Extended Bose–Hubbard model on the nbo net at fixed chemical potential: moment bootstrap

Each site of the infinite nbo net (the face and edge centres of a cubic lattice, with square-planar bonds) holds any number of bosons, n = b†b. A site has 4 neighbours.
H = −Σ_⟨ij⟩ (b_i†b_j + h.c.) + 4 Σ_⟨ij⟩ n_i n_j + 10 Σ n_i(n_i − 1) − 21 Σ n_i.
Bound e, the lowest energy per site over all particle numbers.

Bounds and proved ranges are rounded outwards (lower ends down, upper ends up). Gaps come from the rounded bounds.

For a first lower bound, dropping (b_i − b_j)†(b_i − b_j) ≥ 0 and n_i n_j ≥ 0 from every bond leaves 10n(n − 1) − 25n on each site. For n = 0, 1, 2, … this convex function starts 0, −25, −30, −15, 20, so e ≥ −30.

Trial states give the upper bounds −13.129 from a mean-field product with ⟨n⟩ = 0.95 and |⟨b⟩| = 0.50; −13.278 from a product of clusters of 4 sites. A pair gas starts from n = 1 everywhere, with energy −13. Exciting a bond to the normalized first-order correction to its two sites costs Δ = 16, with matrix element τ = 2. Let ψ be the square root of a distribution that excites disjoint bonds with weight y² each, y = 0.11. As ψ ≥ 0 and no off-diagonal element of H is positive, other hops can be dropped, and a bond that is excited with probability w adds at most w(Δ − 2τ/y). The monomer–dimer recursion gives w ≥ 0.01116. With 2 bonds per site that adds at most −0.454, so e ≤ −13.454.

The bootstrap works with the moments of a large periodic lattice's ground state, which stays a ground state when averaged over the space group, complex conjugation and the global phase. Let 1 be a neighbour of site 0, and average over the choices. Then
e = −21⟨n⟩ + 10⟨b†²b²⟩ − 4⟨b₀†b₁⟩ + 8⟨n₀n₁⟩.
Minimizing this under constraints that the ground state obeys gives a lower bound. For any operators O, the matrix ⟨O†O′⟩ is positive (positivity), and ⟨[H, O]⟩ = 0 (stationarity). As no O can lower the energy, the matrix G(O, O′) = ½⟨O†[H, O′] + O′†[H, O]⟩ is positive too (stability). For example,
G(b, b) = 21⟨n⟩ − 20⟨b†²b²⟩ + 4⟨b₀†b₁⟩ − 16⟨n₀n₁⟩
G(b†, b†) = −21 + 35⟨n⟩ + 20⟨b†²b²⟩ − 4⟨b₀†b₁⟩ + 16⟨n₀n₁⟩
G(n, n) = 4⟨b₀†b₁⟩
G(b², b²) = 22⟨b†²b²⟩ − 40⟨b†³b³⟩ + 8⟨b₀†²b₀b₁⟩ − 32⟨b₀†²b₁†b₀²b₁⟩
G(b†b², b†b²) = ⟨b†²b²⟩ − 39⟨b†³b³⟩ − 20⟨b†⁴b⁴⟩ + 8⟨b₀†²b₀b₁⟩ − 16⟨b₀†²b₁†b₀²b₁⟩ + 4⟨b₀†³b₀²b₁⟩ − 16⟨b₀†³b₁†b₀³b₁⟩
G(b†², b†²) = −44 + 216⟨n⟩ + 218⟨b†²b²⟩ + 40⟨b†³b³⟩ − 16⟨b₀†b₁⟩ + 128⟨n₀n₁⟩ − 8⟨b₀†²b₀b₁⟩ + 32⟨b₀†²b₁†b₀²b₁⟩
G(b, b†b²) = ⟨b†²b²⟩ − 20⟨b†³b³⟩ + 4⟨b₀†²b₀b₁⟩ − 16⟨b₀†²b₁†b₀²b₁⟩

The first rung is positivity for the operators 1, b₀², b₀³, and b, b† and n on site 0 and its 4 neighbours. Later rungs add stationarity and stability, which grow with the moments in use, and these groups of operators with their adjoints (not counting any that the first rung has):
hops (8 operators): b_i†b_j, n_j on bonds at site 0
far (24 operators): b within two steps
two-step (36 operators): b_i†b_k for two-step paths that contain site 0
cubics (42 operators): b_i, n_i b_i, n_i b_j, b_i†b_j² on the hops' bonds
pairs (17 operators): b_i², b_i b_j there
quartics (25 operators): b_i†²b_i², b_i†²b_i b_j, n_i n_j there
integers: ⟨O†(n₀ − m)(n₀ − m − 1)O′⟩ is positive, for m = 0…3 and O of degree 2 or less
Each dual certificate is checked in interval arithmetic. Its residual is controlled by a priori bounds ⟨b†ᵏbᵏ⟩ ≤ 2.3, 2.9, 2.4, 0.97, … for k = 1, 2, …, which follow from G(bᵏ, bᵏ) ≥ 0.

Each row keeps the earlier constraints. Where there was a choice, the first column shows the gap that each candidate would leave, and the best was taken. Gaps to −13.454 are relative to the size of the best trial state's retained hopping energy, which is 0.812.
gap if added | added | moments | largest matrix | e ≥ | gap | seconds (other candidates excluded)
– | first rung | 9 | 6 | −17.001 | 437% | 0.03
– | stationarity and stability | 23 | 6 | −17.001 | 437% | 0.02
hops 118%, far 437%, two-step 262%, cubics 219%, pairs 437%, quartics 437%, integers 402% | hops | 65 | 14 | −14.413 | 118% | 0.03
far 118%, two-step 98%, cubics 98%, pairs 108%, quartics 98%, integers 118% | two-step | 106 | 50 | −14.247 | 98% | 0.08
far 97%, cubics 87%, pairs 84%, quartics 85%, integers 98% | pairs | 106 | 50 | −14.135 | 84% | 0.07
far 84%, cubics 83%, quartics 77%, integers 83% | quartics | 250 | 75 | −14.076 | 77% | 0.2
far 77%, cubics 65%, integers 68% | cubics | 458 | 75 | −13.984 | 65% | 0.6
far 63%, integers 62% | integers | 468 | 75 | −13.954 | 62% | 0.8
– | far | 688 | 75 | −13.935 | 59% | 2
The last rung has 49 stationarity equations. Its gap is 93% without stability, 77% without hops, 75% without quartics, 67% without cubics, 66% without two-step, 63% without integers, 62% without far, 61% without stationarity and 60% without pairs.

Some optimal moments of the first and last rungs follow. They are uncertified, and quantities at an optimum use their unrounded values. Extremizing a moment on the last rung, with the energy held below the best trial state's, proves a range for it. A dash marks a first-rung moment that isn't in e.
moment | first rung | last rung | proved range
⟨n⟩ | 1.00 | 0.94 | 0.78 to 1.06
⟨b†²b²⟩ | 0.00 | 0.14 | 0.03 to 0.43
⟨b₀†b₁⟩ | 1.00 | 0.47 | 0.16 to 0.70
⟨n₀n₁⟩ | 1.00 | 0.79 | 0.39 to 1.06
⟨b†³b³⟩ | – | 0.015 | −0.001 to 0.044
At the last optimum, G(b, b†b²)² ≤ G(b, b) G(b†b², b†b²) reads 0.0506² ≤ 6.24 × 0.586. The bounds leave open whether the density is exactly 1. In all, −13.935 ≤ e ≤ −13.454.

With stationarity, stability, hops, two-step and pairs added, at other chemical potentials:
coefficient of Σ n | e ≥ | trial state's e | ⟨n⟩
−11 | −6.31 | −5.56 | 0.42 to 0.83
−16 | −9.87 | −8.82 | 0.54 to 0.99
−26 | −19.07 | −18.45 | 0.87 to 1.21
−31 | −24.69 | −23.64 | 0.97 to 1.39